Five quantum particles joined as a tree with four leaves: bounds from springs

Five distinguishable particles of mass 1, except that number 5 has mass 4, move in the three-dimensional continuum at zero total momentum. They are bonded along 15, 25, 35, 45, and H = Σpᵢ²/2mᵢ + Σ_bonds v(r), with ħ = 1. Bound the ground-state energy E for v = −1/r and v = r⁴.

Bounds are rounded outwards (lower ones down, upper ones up), and the constants in their formulas in the safe direction. Percentages come from the printed numbers.

If the kinetic energy is at least Σap², with each p conjugate to its bond, then E is at least the sum of the lowest levels e(a) of ap² + v. The naive split divides each particle's 1/2m equally among its bonds. Any springs kr²/2 on the bonds give a split that wastes nothing: if their ground state has ⟨r²⟩ = (3/2)D on a bond, then a = kD²/2 and p = Σₗ⟨rₗ·r⟩pₗ/⟨r²⟩ (optimized Hall–Post). In the tables D, a and e are rounded down in turn, and sums count each bond of a row. For k = 1 the normal modes' z = ω² solve (z − 1)³(z − 2) = 0, and are 1, 1, 1, 2, so Σω = ΣD ≈ 4.414.
bonds | naive a | D | a
15, 25, 35, 45 | 1/2 + 1/32 = 17/32 | 1.1035533 | 0.6089149

For v = −1/r, scaling gives e(a) = −0.25/a. The best springs obey k ∝ 1/D^(3/2), solved by iteration (0.04 s) and rounded.
bond | naive e | e at k = 1 | tuned k | D | a | e
15 (×4) | −0.4706 | −0.41057 | 1 | 1.10355 | 0.60891 | −0.41057
Summing over bonds gives E ≥ −1.8824 (naive), −1.64228 (k = 1) and −1.64228 (tuned k). Parabolas α + 0.0486 kr²/2 that touch v lie above it, so envelope theory gives Σα + (3/2)Σω ≤ −2.1895 + 6.6214 × √0.0486, and E ≤ −0.7297. A Gaussian with variances sD has ⟨H⟩ ≤ 1.6554/s − 3.0381/√s, so E ≤ −1.3939 at s = 1.19. Write it as exp(−ρ²/4s). Any function of this hyperradius ρ sees at most −0.55180∇² − 9.8501/ρ in 12 dimensions, the operator that reproduces those terms, so E ≤ −1.4531. On a tree, a product of two-body ground states has no cross terms, so E ≤ 4 e(5/8) ≤ −1.6000. A sum of 50 Gaussians reaches −1.6335 (5.7 s).
Thus −1.64228 ≤ E ≤ −1.6335. Relative to the best upper bound, the three splits fall short by 15%, 0.54% and 0.54%, and the envelope misses by 55%. As all bonds are alike, tuning the springs gains nothing.

For v = r⁴, scaling gives e(a) ≥ 3.79967 a^(2/3). The best springs obey k ∝ D, solved by iteration (0.03 s) and rounded.
bond | naive e | e at k = 1 | tuned k | D | a | e
15 (×4) | 2.492 | 2.729712 | 1 | 1.1035533 | 0.6089149 | 2.729712
Summing over bonds gives E ≥ 9.968 (naive), 10.918848 (k = 1) and 10.918848 (tuned k). Parabolas α + 3.53 kr²/2 that touch v lie below it, so envelope theory gives Σα + (3/2)Σω ≥ −3.116 + 6.621 × √3.53, and E ≥ 9.323. A Gaussian with variances sD has ⟨H⟩ ≤ 1.6554/s + 73.070 s², so E ≤ 11.0566 at s = 0.225. Functions of its hyperradius see at most −0.55180∇² + 0.43495 ρ⁴ in 12 dimensions, so E ≤ 11.0050. On a tree, a product of two-body ground states has no cross terms, so E ≤ 4 e(5/8) ≤ 11.1104, as e(1) ≤ 3.79968. A sum of 50 Gaussians reaches 10.9215 (1.8 s).
Thus 10.918848 ≤ E ≤ 10.9215. Relative to the best upper bound, the three splits fall short by 8.7%, 0.024% and 0.024%, and the envelope misses by 15%. As all bonds are alike, tuning the springs gains nothing.